Weighted clusters for the transverse-field Ising ferromagnet on a bond-depleted honeycomb lattice, J = (−1, −1, −1), h = 1.2

Spins 1/2 with Pauli matrices X, Y, Z sit on an infinite honeycomb lattice with 1/9 of its bonds removed. Its 2D cell has six sites (A1 to A4, B1, B2), and A4(−1,1) is A4 shifted by (−1,1) cells. Each cell's eight bonds form three symmetry classes:
class 1, J₁ = −1: A1–A4(−1,1), A2–A3(0,−1) (making dimers)
class 2, J₂ = −1: A1–B1, A2–B1, A3–B2, A4–B2 (making three-site paths)
class 3, J₃ = −1: A1–A3, A2–A4 (making dimers)
H = Σ J ZᵢZⱼ − h Σ Xᵢ counts each bond once, with h = 1.2. Bound the ground-state energy per site, e.

Bounds are rounded outwards (lower ones down, upper ones up). Gaps and percentages come from the printed numbers.

Let z₁, z₂, z₃ be the means of ⟨ZZ⟩ over each class and x(A), x(B) those of ⟨X⟩ over each letter's sites. Then e = −(1/3)z₁ − (2/3)z₂ − (1/3)z₃ − 0.8 x(A) − 0.4 x(B). A site's X term anticommutes with its half of its bonds, of norm 1.5 at an A site and 1 at a B site. Their squares add, so e ≥ −(2/3)√(1.2² + 1.5²) − (1/3)√(1.2² + 1²) ≥ −1.8014.

Any state bounds e from above. These repeat a unit along the given cell vectors, perhaps with commuting or disjoint gates on top, so that interval arithmetic can evaluate them on the infinite lattice.
optimized unit | repeated by | e ≤
six unentangled spins | (1,0) (0,1) | −1.6104
six spins with 8 commuting gates exp(−iθSᶻSᶻ), one a bond, in local axes | (1,0) (0,1) | −1.6183
one 12-site cluster | (1,0) (1,−2) | −1.6177
one 12-site cluster joined by three 4-site gates | (1,1) (1,−1) | −1.6191

For Anderson's cluster bound, spread one cell's total couplings, −2 for z₁, −4 for z₂, −2 for z₃, −4.8 for x(A) and −2.4 for x(B), over the matching terms in a cluster, to make an operator W. Averaged over its symmetry copies, ⟨W⟩ = 6e in the ground state, so e ≥ λ/6 for its lowest eigenvalue λ. The weights can be tuned, and other terms added with weights that cancel over equivalent places, since neither changes that average. These are four of 34 clusters tried with tuned weights, each the best trade-off of bound and simplicity in its size range, except IV, picked as a weaker contrast:
I, A1 with its three neighbours and two further sites: A1, B1, A3, A4(−1,1), A2, A2(−1,1)
II, a class-1 bond with its four neighbours and two further sites: A1, A4(−1,1), B1, B2(−1,1), A3, A2(−1,1), A2, A3(−1,1)
III, a hexagon with its four neighbours: A1, A3, B2, A4, A2, B1, A2(0,1), A3(0,−1), A1(1,−1), A4(−1,1)
IV, a decagon: A1, B1, A2, A3(0,−1), A1(0,−1), A4(−1,0), B2(−1,0), A3(−1,0), A2(−1,1), A4(−1,1)

The table has certified lower bounds on e, with the number of free weights in brackets. The gap is from a row's best bound to the best trial state's energy, relative to that energy's magnitude, 1.6191.
cluster | sites | bonds by class | equal weights | tuned weights | added pair terms | added three-site terms | gap | seconds
I | 6 | 1+2+2 | −1.6895 | −1.6334 (6) | −1.6310 (13) | −1.6309 (29) | 0.73% | 0.3
II | 8 | 1+4+2 | −1.7001 | −1.6257 (3) | −1.6256 (5) | −1.6256 (7) | 0.40% | 0.3
III | 10 | 4+4+2 | −1.6941 | −1.6225 (1) | none free | none free | 0.21% | 0.5
IV | 10 | 4+4+2 | −1.6354 | −1.6349 (1) | none free | none free | 0.98% | 0.3
On III, tuned weights close 95% of the gap from −1.6941, added pair terms none and added three-site terms none. The 8 sites of II beat the 10 of IV by 0.0093.

Number the sites of II from 1 to 8. Each row's terms share its weight evenly.
for | terms | equal weight | mean in a ground state of that W | tuned weight
z₁ | 1–2 | −2 | 0.914 | −2
z₂ | 1–3, 2–4 | −2 | 0.693 | −2.9
z₂ | 3–7, 4–8 | −2 | 0.579 | −1.1
z₃ | 1–5, 2–6 | −2 | 0.723 | −2
x(A) | 1, 2 | −1.6 | 0.304 | −3.7
x(A) | 5, 6 | −1.6 | 0.674 | −0.8
x(A) | 7, 8 | −1.6 | 0.774 | −0.3
x(B) | 3, 4 | −2.4 | 0.657 | −2.4
Equal weights let x(A) be 0.304 on site 1 but 0.774 on the equivalent site 7. Tuning gives these two terms the weights −1.9 and −0.15, and both means become 0.478 in a mixture of the tuned W's lowest states. With these rounded weights, interval Cholesky factorization proves W ≥ −9.7546, so e ≥ −1.6258. The table's −1.6257 comes from a separate certificate, with the weights tuned to seven decimals.

The best lower bound is the table's entry for III with tuned weights, whose certificate isn't printed. So −1.6225 ≤ e ≤ −1.6191, which is 0.0087 to 0.0121 below the unentangled state's −1.6104. Quantum Monte Carlo on 864 sites at temperature 1/10 gives an uncertified −1.6188 ± 0.0003, which is 0.0003 above the upper bound, but within its error of it.
uncertified mean | optimum of cluster III | best trial state | difference × coefficient in e
z₁ | 0.7935 | 0.8053 | −0.0039
z₂ | 0.7333 | 0.7462 | −0.0086
z₃ | 0.7911 | 0.8056 | −0.0048
x(A) | 0.4628 | 0.4432 | 0.0157
x(B) | 0.5879 | 0.5754 | 0.0050
The last column adds up to 0.0034, which is cluster III's gap.

Retuning cluster III, without added terms, at other values of h gives these bounds, beside some of its uncertified means:
h | e ≥ | x(A) | x(B)
0.45 | −1.3729 | 0.15 | 0.22
0.7 | −1.4295 | 0.24 | 0.35
0.95 | −1.5119 | 0.34 | 0.47
1.45 | −1.7661 | 0.61 | 0.72
1.7 | −1.9445 | 0.75 | 0.82
2.2 | −2.3693 | 0.89 | 0.92
Used as a trial state at another h, the original ground state has energy e + (−(2/3)x(A) − (1/3)x(B))(h − 1.2), which can't be below that row's bound. Since e ≤ −1.6191, h = 1.45 gives (2/3)x(A) + (1/3)x(B) ≤ (−1.7661 + 1.6191)/(−0.25) ≤ 0.588 and h = 0.95 gives (2/3)x(A) + (1/3)x(B) ≥ (−1.5119 + 1.6191)/0.25 ≥ 0.428.